Temple's bound or Lehmann's? 6 electrons in 5 orbitals of hypofluorous acid with its O–F bond stretched to 2.75 Å

Hypofluorous acid (FHO, SMILES OF), with its O–F bond stretched from 1.39 to 2.75 Å. Bond lengths in Å: O–H 0.97. We keep 6 electrons in 5 atom-centred combinations of RHF/6-31G* orbitals, and freeze the other 12. They are 1 = sp(O→H), 2 = s(H), 3 = p(F), 4 = p(O→F), 5 = p(F→O).
H = Σ h_pq E_pq + ½ Σ (pq|rs) (E_pq E_rs − δ_qr E_ps), where E_pq = a†_p↑ a_q↑ + a†_p↓ a_q↓. It is defined by these rounded integrals, in millihartree, with h_pq = h_qp and (pq|rs) = (qp|rs) = (rs|pq). Any others are small, and are set to zero.
h11 = −2875, h22 = −1919, h33 = −2989, h44 = −2449, h55 = −2975, h12 = −487, h13 = −1, h14 = −45, h15 = −4, h24 = −22, h25 = 2, h35 = 2, h45 = 27
(11|11) = 1076, (11|22) = 551, (11|33) = 186, (11|44) = 779, (11|55) = 197, (22|22) = 780, (22|33) = 166, (22|44) = 422, (22|55) = 173, (33|33) = 912, (33|44) = 199, (33|55) = 803, (44|44) = 774, (44|55) = 213, (55|55) = 873
(12|12) = 20, (14|14) = 77, (24|24) = 7, (35|35) = 44, (45|45) = 2
(11|12) = 6, (11|13) = 2, (11|14) = 1, (11|25) = −2, (11|45) = −16, (22|12) = 47, (22|13) = 1, (22|14) = −1, (22|15) = −1, (22|23) = 1, (22|24) = −5, (22|25) = −5, (22|34) = −1, (22|35) = −2, (22|45) = −2, (33|14) = 8, (33|15) = 3, (33|24) = 8, (33|25) = −4, (33|45) = −12, (44|12) = −11, (44|13) = 1, (44|14) = 5, (44|15) = 1, (44|24) = 3, (44|45) = −14, (55|14) = 9, (55|15) = 3, (55|24) = 9, (55|25) = −4, (55|45) = −12
(12|24) = −1, (12|25) = −1, (12|45) = 2, (14|15) = −3, (14|24) = 4, (14|25) = 1, (14|45) = 1, (24|25) = 1, (24|45) = 1, (34|35) = −1

The aim is a narrow proved window on the lowest singlet level. The exact low levels and their states were computed first, by diagonalization. No proof relies on them, but they were used to pose the problem, and help to choose where to start, which bounds to try or keep and when to stop. A ket such as |202ud⟩ is the normalized, spin-adapted configuration with those occupations n1, n2, …, where u and d are single electrons that raise and lower the running spin by ½ (Condon–Shortley phases, creators in orbital order). Numbers are shown rounded, so 0.00 need not be exactly zero, and bounds are rounded outwards. Any number whose inputs aren't all shown comes from unrounded values, and a list of the lowest or largest may stop within a tie.

Setting up
E₁ ≤ E₂ ≤ … are the levels of H on the 50 singlet configurations of 6 electrons.
Measure energies from ⟨202ud|H|202ud⟩ = −10370. The mean field of |202ud⟩, F_pq = h_pq + Σ_r n_r [(pq|rr) − ½(pr|rq)], has F11 = −489.5, F22 = 86.5, F33 = −725, F44 = 29, F55 = −370.5, F12 = −494, F14 = −16.5, F25 = −12.5 and F45 = −38, with the rest at most 4.5 in size.
The lowest diagonal energies:
  |202ud⟩ at 0
  ⟨20ud2|H|20ud2⟩ = F55 − F33 + ½(55|55) − (33|55) + ½(35|35) − 1.5(45|45) = −370.5 + 725 + ½·873 − 803 + ½·44 − 1.5·2 = 7 (p(F) → p(F→O))
  ⟨2u20d|H|2u20d⟩ = F22 − F44 + ½(44|44) − (22|44) + ½(24|24) − 1.5(45|45) = 86.5 − 29 + ½·774 − 422 + ½·7 − 1.5·2 = 23 (p(O→F) → s(H))
  |2ud02⟩ at 27
  ⟨ud2ud|H|ud2ud⟩ = F22 − F11 − (11|22) + 2(12|12) = 86.5 + 489.5 − 551 + 2·20 = 65 (sp(O→H) → s(H))
  |udud2⟩ at 68

A trial state for E₁
Let ψ be the normalized lowest state in a trial space of selected configurations, with the mean μ (an upper bound), the residual r = (H − μ)ψ and the variance σ² = |r|². Select |202ud⟩. Then μ = 0.0 and σ² = 495000. Adding a configuration f, with residual r and Δ = H_ff − μ, should lower μ by the second-order gain √(Δ²/4 + r²) − Δ/2 ≈ r²/Δ. Each addition cancels its share of σ², but brings new residuals.
Candidates to add:
  |ud2ud⟩: r = −699, Δ = 65, gain 667, share 99%
Add it. Then μ = −666.88 and σ² = 189000. If the first level is E and the second is at least β > μ, then ⟨(H − E)(H − β)⟩ ≥ 0 gives Temple's bound E ≥ μ − σ²/(β − μ), whose last term is the loss.

How many states to follow
The eigenvalues θ₁ ≤ θ₂ ≤ … of H in a trial space of selected configurations (Ritz values) bound the levels from above. Their unit vectors φ_k, with the largest coefficient positive, have residuals r_k = (H − θ_k)φ_k outside that space. Select |ud2ud⟩, |udud2⟩, |u022d⟩, |20202⟩, |202ud⟩, |ud202⟩, |20ud2⟩ and |02ud2⟩. Their matrix's lower triangle:
  |ud2ud⟩: 65
  |udud2⟩: 0, 68
  |u022d⟩: −4.2, 0, 162
  |20202⟩: 3, 0, −1.4, 209
  |202ud⟩: −698.62, 0, 14, −52.33, 0
  |ud202⟩: −35.36, −1.4, −1, −680.2, 4, 572
  |20ud2⟩: 0, −698.6, 0, 0, −2, 0, 7
  |02ud2⟩: 0, −640.6, 0, 0, 0, 0, 20, 843
The lowest Ritz values are −785.9, −671.75, −308.9, 161.8 and 380.9, and |r₁|² = 3070. As no β can pass θ₂, Temple's bound for φ₁ must lose at least 3070/114 = 26. Lehmann's bound is Temple's for m states at once. If level m + 1 is at least β > θ_m, then levels 1 to m are at least the eigenvalues, in order, of the matrix L_kl = θ_k δ_kl − r_k·r_l/√((β − θ_k)(β − θ_l)).
Up to E₅, the exact levels have gaps of over 25 above E₂ and E₃. A proof was sought for each. To show Lehmann's bound, the gap above E₃ was picked, by comparing the results for two or more states. So follow three states.

A lower bound on E₄
The bootstrap with a penalty was tried first, without success. Bounds on E₄ were sought with two model spaces from a greedy search, and the one below was picked by its result. Another on E₄ reached β = −305 (computed), but the simpler proof is kept. Gershgorin's theorem, with positive weights w, comes from a square (w_g c_f ± w_f c_g)² in the amplitudes of each two coupled configurations. Outside a chosen model space, it puts H above the diagonal matrix G_f = H_ff − R_f/w_f, with R_f = Σ |H_fg| w_g over the others outside. If the model space has m configurations, then by min-max level m + 1 is at least the lowest row G_f.
Take |202ud⟩, |udud2⟩ and |ud202⟩ as the model space. Equal weights give:
  |20ud2⟩: 7 − (38 to |20u2d⟩ + 20 to |02ud2⟩ + 13 to |u0d22⟩ + 39 to 11 others) = −103
  |2u20d⟩: 23 − (434 to |u220d⟩ + 77 to |0u22d⟩ + 26 to |2u2d0⟩ + 94 to 13 others) = −608
  |ud2ud⟩: 65 − (641 to |022ud⟩ + 61 to |uu2dd⟩ + 38 to |ud220⟩ + 76 to 18 others) = −751
  |ud220⟩: 775 − (717 to |20220⟩ + 659 to |02220⟩ + 44 to |ud022⟩ + 100 to 12 others) = −745
The other 43 rows are at least −684. So E₄ ≥ −751. No weights can lift every row above a configuration's second-order energy, the lowest root of t = H_ff − Σ H_fg²/(H_gg − t), since each neighbour g needs w_g ≥ |H_fg| w_f/(H_gg − t). The lowest root, for |ud2ud⟩, is t = 65 − 641²/(844 − t) − 61²/(105 − t) − 38²/(775 − t) − … = −304. The true limit for weights is −322 (computed), the lowest level outside the model space if every coupling is made negative. To reach a target t, start at w = 1 and keep raising each weight to the first whole number above R_f/(H_ff − t).
Take the target t = −340, which bisection finds to be the highest multiple of 10 that weights of up to 40 reach. Eight rows fall short, the worst needing 631/363 = 1.7 for |2u20d⟩, 610/367 = 1.7 for |2ud02⟩ and 816/405 = 2.0 for |ud2ud⟩. The weights settle at 18 for |ud2ud⟩; 10 for |022ud⟩; 9 for |2u20d⟩ and |u022d⟩; 8 for |0u22d⟩; 2 to 5 for 17 more; 1 elsewhere. For example:
  |ud2ud⟩: 65 − (640.6·10 to |022ud⟩ + 60.6·4 to |uu2dd⟩ + 523 to 19 others)/18 = −333
  |022ud⟩: 844 − (640.6·18 to |ud2ud⟩ + 21·5 to |u220d⟩ + 195 to 15 others)/10 = −339
So E₄ ≥ −340.

Trial states for E₁
Select |ud2ud⟩, |udud2⟩, |u022d⟩, |20202⟩, |202ud⟩, |ud202⟩, |20ud2⟩ and |02ud2⟩, and follow three states. Then θ = (−785.9, −671.7, −308.9) and |r|² = (3070, 185000, 139000). Here φ₁ = 0.72|udud2⟩ + 0.63|20ud2⟩ + 0.28|02ud2⟩ + 0.01|202ud⟩ + …; φ₂ = 0.72|202ud⟩ + 0.68|ud2ud⟩ + 0.09|20202⟩ + 0.07|ud202⟩ + …; φ₃ = 0.79|20202⟩ + 0.61|ud202⟩ − 0.09|ud2ud⟩ − 0.07|202ud⟩ + …. With β = −340, which isn't above θ₃, there's no bound yet.
Large residuals:
  |20u2d⟩: H_ff = 1005, r₁ = 0.63·38 − 0.72·2.8 + 0.000068·3 = 22, r₂ = −0.13, r₃ = −0.06
  |uudd2⟩: H_ff = 112, r₁ = −0.72·61 + 0.63·4.9 − 0.28·4.9 = −42, r₂ = 0.40, r₃ = 0.02
  |022ud⟩: H_ff = 844, r₁ = −2.8, r₂ = −0.68·641 + 0.72·20 + 0.068·3 − 0.0084 + … = −424, r₃ = 57
  |02202⟩: H_ff = 1649, r₁ = −1.7, r₂ = −38, r₃ = −0.605·622 + 0.79·20 − 0.088·4 + 0.00018·2.8 = −361
Add |022ud⟩ and |02202⟩, the best two of these for the window on E₁. Then θ = (−793.8, −785.8, −381.3) and |r|² = (3770, 3070, 4530). With β = −340, L11 = −793.79 − 3770/454 = −802.1, L22 = −785.85 − 3070/446 = −792.73, L33 = −381.3 − 4530/41.3 = −491, L12 = 76.9/√(454·446) = 0.17, L13 = 443/√(454·41.3) = 3.2 and L23 = −40.2/√(446·41.3) = −0.30. Its eigenvalues give E₁ ≥ −802.2, E₂ ≥ −792.8 and E₃ ≥ −491. Choosing by |r₁| gives θ = (−788.2, −671.7, −308.9), |r|² = (1160, 185000, 139000), no bound. From here, aim for a window of at most 1 on E₁.
Large residuals:
  |20220⟩: H_ff = 1008, r₁ = −32, r₂ = 2.8, r₃ = 3.5
  |ud220⟩: H_ff = 775, r₁ = −24, r₂ = 2.2, r₃ = 3.9
  |uu2dd⟩: H_ff = 105, r₁ = 41, r₂ = −3.8, r₃ = −8.9
  |uudd2⟩: H_ff = 112, r₁ = −3.8, r₂ = −42, r₃ = 0.05
  |0u22d⟩: H_ff = 410, r₁ = 11, r₂ = −1.0, r₃ = −3.7
  |00222⟩: H_ff = 871, r₁ = 7.3, r₂ = −0.57, r₃ = 61
This step's goal is to bring the window on E₁ below 0.92. Steps of up to five configurations were tried, but the best of each size falls short of that, so settle for a smaller one. Add |20220⟩, |ud220⟩ and |uu2dd⟩, the best three of these for the window on E₁. Then θ = (−797.31, −785.87, −381.56) and |r|² = (874, 3050, 4420). With β = −340, L11 = −797.308 − 874/457 = −799.22, L22 = −785.87 − 3050/446 = −792.7, L33 = −381.56 − 4424.6/41.56 = −488.02, L12 = −128.5/√(457·446) = −0.28, L13 = −56.9/√(457·41.56) = −0.41 and L23 = 5.12/√(446·41.56) = 0.038. Its eigenvalues give E₁ ≥ −799.24, E₂ ≥ −792.7 and E₃ ≥ −489.
The largest |r| are 61 on |00222⟩, 42 on |uudd2⟩ and 22 on |02220⟩. Totals above each cut:
  above 30: two configurations, gain 0.039, 2.0, 3.0, share 7%, 58%, 85%
  above 20: four configurations, gain 0.27, 2.2, 3.0, share 62%, 74%, 86%
  above 10: 10 configurations, gain 0.45, 2.6, 4.1, share 83%, 90%, 99%
  above 5: 17 configurations, gain 0.53, 2.8, 4.2, share 97%, 98%, 99.8%
Here the gains are second-order estimates, and the shares are parts of |r|², for each state in turn. This step's goal is to bring the window on E₁ below 0.92. Of the cuts on |r| that were tried (50, 30, 20 and 10), take the highest that meets the goal. Add all above 20, and then any whose new residuals are above it, which takes the trial space from 13 to 18 configurations. Then θ = (−797.63, −788.62, −384.60) and |r|² = (321, 713, 629). With β = −340, L11 = −797.634 − 321.5/458 = −798.34, L22 = −788.616 − 713/448.6 = −790.205, L33 = −384.598 − 629/44.6 = −398.7, L12 = −21.6/√(458·448.6) = −0.048, L13 = 262/√(458·44.6) = 1.8 and L23 = −19.1/√(448.6·44.6) = −0.14. Its eigenvalues give E₁ ≥ −798.35, E₂ ≥ −790.21 and E₃ ≥ −398.7.

Result
Here φ₁ = 0.72|ud2ud⟩ + 0.63|202ud⟩ + 0.27|022ud⟩ + 0.07|20202⟩ + …; φ₂ = 0.72|udud2⟩ + 0.63|20ud2⟩ + 0.28|02ud2⟩ − 0.06|ud2ud⟩ + …; φ₃ = 0.73|20202⟩ + 0.64|ud202⟩ + 0.19|02202⟩ − 0.07|ud2ud⟩ + ….
So E₁ lies in [−798.35, −797.63], a window of 0.72. Also E₂ lies in [−790.21, −788.61] and E₃ lies in [−398.7, −384.59]. Diagonalization gives E₁ = −797.97, E₂ = −789.31, E₃ = −387.8 and E₄ = −268 (computed). Even with the exact E₂ as β, Temple's bound for φ₁ would lose 321/8.3 = 39.

A second case: 6 electrons in a triplet, with the same Hamiltonian

The aim is a narrow proved window on the lowest triplet level. Again the exact levels and states were used to pose the problem, and help to choose where to start, which bounds to try or keep and when to stop.

Setting up
E₁ ≤ E₂ ≤ … are the levels of H on the 45 triplet configurations of 6 electrons.
Measure energies from ⟨202uu|H|202uu⟩ = −10374. The mean field of |202uu⟩ has F11 = −489.5, F22 = 86.5, F33 = −725, F44 = 29, F55 = −370.5, F12 = −494, F14 = −16.5, F25 = −12.5 and F45 = −38, with the rest at most 4.5 in size.
The lowest diagonal energies:
  ⟨uu2ud|H|uu2ud⟩ = F22 − F11 − (11|22) − ½(14|14) − ½(24|24) + (4/3)(45|45) = 86.5 + 489.5 − 551 − ½·77 − ½·7 + (4/3)·2 = −14.3 (sp(O→H) → s(H))
  |202uu⟩ at 0, |uudu2⟩ at 4, |20uu2⟩ at 11, |2u20u⟩ at 27

A trial state for E₁
Select |202uu⟩. Then μ = 0.0 and σ² = 489000.
Candidates to add:
  |ud2uu⟩: r = −698.6, Δ = 65, gain 667, share 99.8%
Add it. Then μ = −666.88 and σ² = 185000.

How many states to follow
Select |ud2uu⟩, |uduu2⟩, |u022u⟩, |202uu⟩, |20uu2⟩, |02uu2⟩ and |022uu⟩. Their matrix's lower triangle:
  |ud2uu⟩: 65
  |uduu2⟩: 0, 72
  |u022u⟩: −4.2, 0, 166
  |202uu⟩: −698.6, 0, 14, 0
  |20uu2⟩: 0, −698.62, 0, 2, 11
  |02uu2⟩: 0, −640.64, 0, 0, 20, 847
  |022uu⟩: −640.6, 0, 1, 20, 0, −2, 844
The lowest Ritz values are −790.3, −781.9, 165.4 and 377.8, and |r₁|² = 2210. As no β can pass θ₂, Temple's bound for φ₁ must lose at least 2210/8.4 = 260.
Up to E₅, the exact levels have gaps of over 25 above E₂ and E₄. A proof was sought only for the one above E₂. So follow two states.

A lower bound on E₃
The bootstrap with a penalty was tried first, without success.
Take |202uu⟩ and |uduu2⟩ as the model space. Equal weights give:
  |uu2ud⟩: −14.33 − (32.3 to |uu220⟩ + 27.7 to |uu202⟩ + 15 to |u22u0⟩ + 31.13 to 8 others) = −120.5
  |uudu2⟩: 4 − (40 to |uuud2⟩ + 28 to |uud2u⟩ + 11 to |u2duu⟩ + 41 to 19 others) = −116
  |ud2uu⟩: 65 − (640.6 to |022uu⟩ + 60.6 to |uu2du⟩ + 13 to |2u20u⟩ + 52 to 12 others) = −701
  |udu2u⟩: 684 − (717 to |20u2u⟩ + 659 to |02u2u⟩ + 18.2 to |2uudu⟩ + 58 to 19 others) = −768.2
The other 39 rows are at least −601. So E₃ ≥ −769. The lowest root, for |ud2uu⟩, is t = 65 − 641²/(844 − t) − 61²/(110 − t) − 13²/(27 − t) − … = −303. The true limit for weights is −316 (computed).
Take the target t = −350, which bisection finds to be the highest multiple of 50 that weights of up to 99 reach. Six rows fall short, the worst needing 594/377 = 1.6 for |2u20u⟩, 632/381 = 1.7 for |2uu02⟩ and 766/415 = 1.8 for |ud2uu⟩. The weights settle at 7 for |ud2uu⟩; 5 for |u022u⟩ and |u0u22⟩; 2 to 4 for 12 more; 1 elsewhere. For example:
  |ud2uu⟩: 65 − (640.6·4 to |022uu⟩ + 61·2 to |uu2du⟩ + 168 to 13 others)/7 = −342
  |u022u⟩: 166 − (513·4 to |0u22u⟩ + 38·2 to |u02u2⟩ + 108 to 12 others)/5 = −281
So E₃ ≥ −350.

Trial states for E₁
Select |ud2uu⟩, |uduu2⟩, |u022u⟩, |202uu⟩, |20uu2⟩, |02uu2⟩ and |022uu⟩, and follow two states. Then θ = (−790.3, −781.9) and |r|² = (2210, 3170). Here φ₁ = 0.72|ud2uu⟩ + 0.63|202uu⟩ + 0.28|022uu⟩ − 0.06|uduu2⟩ + …; φ₂ = 0.72|uduu2⟩ + 0.63|20uu2⟩ + 0.28|02uu2⟩ + 0.06|ud2uu⟩ + …. With β = −350, L11 = −790.29 − 2210/440 = −795.3, L22 = −781.9 − 3170/432 = −789.2 and L12 = 37.9/√(440·432) = 0.087. Its eigenvalues give E₁ ≥ −795.4 and E₂ ≥ −789.2. From here, aim for a window of at most 1 on E₁.
Large residuals:
  |2u2u0⟩: H_ff = 718, r₁ = 0.63·11 + 0.72·2.12 − 0.0063 = 8.5, r₂ = 0.65
  |2u20u⟩: H_ff = 27, r₁ = 0.72·13 + 0.63·3 + 0.0063·4 = 11, r₂ = 0.86
  |uu2du⟩: H_ff = 110, r₁ = 0.72·61 − 0.63·4.9 + 0.28·4.9 − 0.0063·7.3 = 42, r₂ = 3.3
  |uuud2⟩: H_ff = 102, r₁ = −3.0, r₂ = 0.722·57 − 0.63·4.6 + 0.28·4.6 = 40
  |0u22u⟩: H_ff = 414, r₁ = 0.72·12 + 0.0063·513 − 0.28 = 12, r₂ = 0.90
This step's goal is to bring the window on E₁ below 0.92. Steps of one configuration were tried first, but the best falls short of that. Add |uu2du⟩ and |0u22u⟩, the best two of these for the window on E₁. Then θ = (−792.36, −781.87) and |r|² = (283, 3160). With β = −350, L11 = −792.3643 − 282.75/442.36 = −793.0035, L22 = −781.87 − 3160/432 = −789.2 and L12 = 141/√(442.36·432) = 0.323. Its eigenvalues give E₁ ≥ −793.04 and E₂ ≥ −789.2.

Result
Here φ₁ = 0.72|ud2uu⟩ + 0.63|202uu⟩ + 0.28|022uu⟩ − 0.05|uu2du⟩ + …; φ₂ = 0.72|uduu2⟩ + 0.63|20uu2⟩ + 0.28|02uu2⟩ + 0.04|ud2uu⟩ + ….
So E₁ lies in [−793.04, −792.36], a window of 0.68. Also E₂ lies in [−789.2, −781.87]. Diagonalization gives E₁ = −792.70, E₂ = −785.6 and E₃ = −266 (computed). Even with the exact E₂ as β, Temple's bound for φ₁ would lose 283/6.8 = 42.